Sobolev-type inequalities for a quadratic-plus-quartic potential in three dimensions

(a) A particle in three dimensions has H = −∇² + V with V = r⁴ + r² (ħ²/2m = 1). E₀ is its lowest energy with angular momentum ℓ = 1. Bound E₀ from below by integrals over the classically allowed region.
(b) As in (a), with V = r⁴ + 2r².

Bounds are rounded outwards (lower ones down, upper ones up), and integrals are rounded up. Gaps and percentages come from the rounded numbers as printed.

(a) Writing ψ = rYf(r), with Y a spherical harmonic, makes f a radial function in 5 dimensions, with ∇²f = f″ + 4f′/r and weight r⁴.

On the line, a well −v binds with energy at most κ², where κ^(2p − 1) = Cₚ∫vᵖ, C₁ = 1/2, C₂ = 3/16 and C₃ = 5/36 (Keller's sharp form of Sobolev's inequality). In the variable ln r, H ≥ μ says that the well r²(μ − V) binds with κ ≤ 3/2. V increases, so for μ = V(R) it is enough that Cₚ∫r^(2p − 1)(μ − V)ᵖ dr over (0, R) is at most (3/2)^(2p − 1).

With r = Rs, μ − V = a(1 − s⁴) + b(1 − s²), where a = R⁴ and b = R². Let Iₚ = ∫r^(2p − 1)(μ − V)ᵖ over (0, R).

I₁ = R²(a/3 + b/4) = R⁶/3 + R⁴/4. At R = 1.35, with each term rounded up, that is at most 2.018 + 0.831 = 2.849, within the allowed 3, so E₀ ≥ 1.35⁴ + 1.35² > 5.144.

I₂ = R⁴(a²/12 + 7ab/60 + b²/24) = R¹²/12 + 7R¹⁰/60 + R⁸/24. At R = 1.49, with each term rounded up, that is at most 9.98 + 6.3 + 1.02 = 17.3, within the allowed 18, so E₀ ≥ 1.49⁴ + 1.49² > 7.148.

I₃ = R⁶(8a³/315 + 29a²b/560 + ab²/28 + b³/120) = 8R¹⁸/315 + 29R¹⁶/560 + R¹⁴/28 + R¹²/120. At R = 1.45, with each term rounded up, that is at most 20.39 + 19.78 + 6.49 + 0.72 = 47.38, within the allowed 2187/40, so E₀ ≥ 1.45⁴ + 1.45² > 6.523.

Upper bound. The mean energy of any trial state is at least E₀. The state f = e^(−ar²/2) has ⟨rⁿ⁺²⟩/⟨rⁿ⟩ = (n + 5)/(2a), and kinetic energy 5a/2. So ⟨H⟩ = 5a/2 + 35/(4a²) + 5/(2a), which has a minimum near a = 2.09, and a = 2 gives E₀ ≤ 5 + 35/16 + 5/4 = 135/16 < 8.438.

A more flexible state does better. Take f = (1 + r²/3)φ with φ = e^(−5r²/4), so that f′/φ = −5r³/6 − 11r/6. Averaging over the normalized φ², ⟨rⁿ⁺²⟩/⟨rⁿ⟩ = (n + 5)/5, so ⟨r²⟩ = 1, ⟨r⁴⟩ = 7/5, ⟨r⁶⟩ = 63/25 and ⟨r⁸⟩ = 693/125. Then
  norm = ⟨r⁴/9 + 2r²/3 + 1⟩ = 7/45 + 2/3 + 1 = 82/45
  kinetic = ⟨25r⁶/36 + 55r⁴/18 + 121r²/36⟩ = 7/4 + 77/18 + 121/36 = 169/18
  potential = ⟨r⁸/9 + 7r⁶/9 + 5r⁴/3 + r²⟩ = 77/125 + 49/25 + 7/3 + 1 = 2216/375
and E₀ ≤ (169/18 + 2216/375)/(82/45) = 34421/4100 < 8.396.

So 7.148 ≤ E₀ ≤ 8.396, a gap of 15% of the height above the bottom of the well. Numerically (uncertified) E₀ ≈ 8.3803. On the same scale the lower bounds 5.144, 7.148 and 6.523 miss it by 39%, 15% and 22%, and the upper bounds 8.438 and 8.396 by 0.69% and 0.19%.

(b) With r = Rs, μ − V = a(1 − s⁴) + b(1 − s²), where a = R⁴ and b = 2R².

I₁ = R²(a/3 + b/4) = R⁶/3 + R⁴/2. At R = 1.29, with each term rounded up, that is at most 1.537 + 1.385 = 2.922, within the allowed 3, so E₀ ≥ 1.29⁴ + 2·1.29² > 6.097.

I₂ = R⁴(a²/12 + 7ab/60 + b²/24) = R¹²/12 + 7R¹⁰/30 + R⁸/6. At R = 1.43, with each term rounded up, that is at most 6.1 + 8.35 + 2.92 = 17.37, within the allowed 18, so E₀ ≥ 1.43⁴ + 2·1.43² > 8.271.

I₃ = R⁶(8a³/315 + 29a²b/560 + ab²/28 + b³/120) = 8R¹⁸/315 + 29R¹⁶/280 + R¹⁴/7 + R¹²/15. At R = 1.4, with each term rounded up, that is at most 10.85 + 22.56 + 15.88 + 3.78 = 53.07, within the allowed 2187/40, so E₀ ≥ 1.4⁴ + 2·1.4² = 4851/625 > 7.761.

Upper bound. The state f = e^(−ar²/2) has ⟨rⁿ⁺²⟩/⟨rⁿ⟩ = (n + 5)/(2a), and kinetic energy 5a/2. So ⟨H⟩ = 5a/2 + 35/(4a²) + 5/a, which has a minimum near a = 2.26, and a = 7/3 gives E₀ ≤ 35/6 + 45/28 + 15/7 = 115/12 < 9.584.

So 8.271 ≤ E₀ ≤ 9.584, a gap of 14% of the height above the bottom of the well. Numerically (uncertified) E₀ ≈ 9.5448. On the same scale the lower bounds 6.097, 8.271 and 7.761 miss it by 36%, 13% and 19%, and the upper by 0.41%.